Enclosing the natural occupation numbers of H₂CSe

H₂CSe is planar (yz), with C–Se in that order along the twofold axis z. It has C–H = 1.10 Å, C–Se = 1.75 Å and ∠HCSe = 122°. Ĥ is the Coulomb Hamiltonian of 10 electrons (32 more are frozen) in 9 orbitals: 10a₁² 4b₂² 11a₁² 4b₁² 5b₂² of Hartree–Fock (RHF) in cc-pVDZ, and the 4 virtual combinations closest to the STO-3G space. Its rounded integrals define a finite-basis problem, not the continuum one. Energies are in mEh, with totals counted from E(RHF) = −2438.802 Eh. The Fock levels are 10a₁ −795 (44% on Se), 4b₂ −629 (53% on C), 11a₁ −509 (61% on Se), 4b₁ −385 (61% on Se), 5b₂ −327 (94% on Se), 5b₁ 117 (61% on C), 12a₁ 407 (50% on Se), 13a₁ 595 (49% on H) and 6b₂ 616 (52% on H). Percentages are uncertified weights of orbitals on sets of like atoms and, below, of vectors in excitations i → a of the RHF determinant (only the largest are listed).

ψ is the lowest of 1408 ¹A₁ states (in C₂v), and n₁ ≥ … ≥ n₉ are the eigenvalues of its spin-summed one-electron density matrix. Given sharp floors L under its energy and β under the next level, bound them from the energies E and occupations of trial states φ: configuration interaction with at most a given number of unpaired electrons, the seniority. Bounds are rounded outwards. Widths are taken from the printed bounds; other table entries, intermediate steps and diagnostics use unrounded values.

As an exception, sums of occupations come from their rounded bounds. The margin (±) from Weyl's inequality is rounded up.

The second ¹A₁ level (82% 4b₁ → 5b₁), rounded down, is β = 217. A verified Cholesky factorization of Ĥ − β plus a rank-one term proves that only ψ lies below it (this step needs the whole matrix, and is not timed below). A converged Temple bound gives L ≈ −84.1812. By Eckart, the angle between φ and ψ has sin²θ ≤ (E − L)/(β − L). Half of any orbital's occupation is a probability, sin²α, and no measurement separates two states by more than their angle, so α moves by at most θ. By min–max this holds for each n_k.

Seniority 4 lies 0.42388 above L, so θ ≤ arcsin √(0.42388/301.181) ≈ 0.03753. Its n₆ = 0.0867 has α = 0.2097, so ψ's lies between 2 sin²(0.2097 − θ) and 2 sin²(0.2097 + θ), in [0.058, 0.120]. Its n₅ = 1.9160 has α = 1.3644, so ψ's lies between 2 sin²(1.3644 − θ) and 2 sin²(1.3644 + θ), in [1.883, 1.944]. Weyl's inequality with the trace distance gives only n₆ = 0.0867 ± 0.0751. The last column divides by the uncertified true n₆ = 0.0868.
φ | dimension | ms to find φ | E − L | θ ≤ | true θ (uncertified) | n₅ of φ | of ψ | n₆ of φ | of ψ | width/n₆
RHF | 1 | <0.1 | 84.2 | 0.558 | 0.28 | 2 | [1.440, 2] | 0 | [0, 0.560] | 6.5
seniority 0 | 126 | 2 | 39.0 | 0.368 | 0.18 | 1.9136 | [1.404, 2] | 0.0883 | [0, 0.600] | 6.9
seniority 2 | 476 | 21 | 31.5 | 0.330 | 0.16 | 1.9027 | [1.450, 2] | 0.0997 | [0, 0.555] | 6.4
seniority 4 | 1036 | 160 | 0.424 | 0.0376 | 0.013 | 1.9160 | [1.883, 1.944] | 0.0867 | [0.058, 0.120] | 0.71
seniority 6 | 1366 | 360 | 0.147 | 0.0221 | 0.0071 | 1.9159 | [1.897, 1.933] | 0.0868 | [0.069, 0.106] | 0.43

With seniority 6's θ ≤ 0.0221:
occupation | φ's natural orbital | in φ | α | in ψ
n₁ | 94% 5b₂ | 1.9976 | 1.5359 | [1.9935, 1.9997]
n₂ | 90% 10a₁ | 1.9906 | 1.5022 | [1.983, 1.996]
n₃ | 94% 4b₂ | 1.9787 | 1.4673 | [1.968, 1.987]
n₄ | 90% 11a₁ | 1.9720 | 1.4522 | [1.960, 1.982]
n₅ | 100% 4b₁ | 1.9159 | 1.3642 | [1.897, 1.933]
n₆ | 100% 5b₁ | 0.0868 | 0.2099 | [0.069, 0.106]
n₇ | 73% 12a₁ | 0.0248 | 0.1115 | [0.015, 0.036]
n₈ | 100% 6b₂ | 0.0184 | 0.0961 | [0.010, 0.028]
n₉ | 73% 13a₁ | 0.0153 | 0.0876 | [0.008, 0.024]

The weak occupations, from n₆ on, add up to [0.102, 0.194], while 10 less the others gives [0.102, 0.199]. Between 0.02 and 1.98, a common rule for choosing active orbitals, lie n₅ to n₆, and n₃, n₄, n₇, n₈ and n₉ remain undecided. Lowering L by 0.1 would widen n₆ to [0.064, 0.112], by 1 to [0.043, 0.144] and by 10 to [0.001, 0.292].

Varying C–Se, with new orbitals, seniority 6 gives:
C–Se | E − L | β − L | θ ≤ | n₅ of φ | of ψ | n₆ of φ | of ψ
1.50 Å | 0.110 | 392 | 0.0168 | 1.9459 (4b₁) | [1.934, 1.957] | 0.0574 (5b₁) | [0.046, 0.070]
1.75 Å | 0.147 | 301 | 0.0221 | 1.9159 (4b₁) | [1.897, 1.933] | 0.0868 (5b₁) | [0.069, 0.106]
2.00 Å | 0.175 | 221 | 0.0282 | 1.8766 (4b₁) | [1.848, 1.903] | 0.1251 (5b₁) | [0.099, 0.154]
2.40 Å | 0.183 | 116 | 0.0397 | 1.7783 (4b₁) | [1.726, 1.826] | 0.2224 (5b₁) | [0.175, 0.275]
2.80 Å | 0.121 | 50 | 0.0492 | 1.5449 (4b₁) | [1.459, 1.625] | 0.4551 (5b₁) | [0.375, 0.540]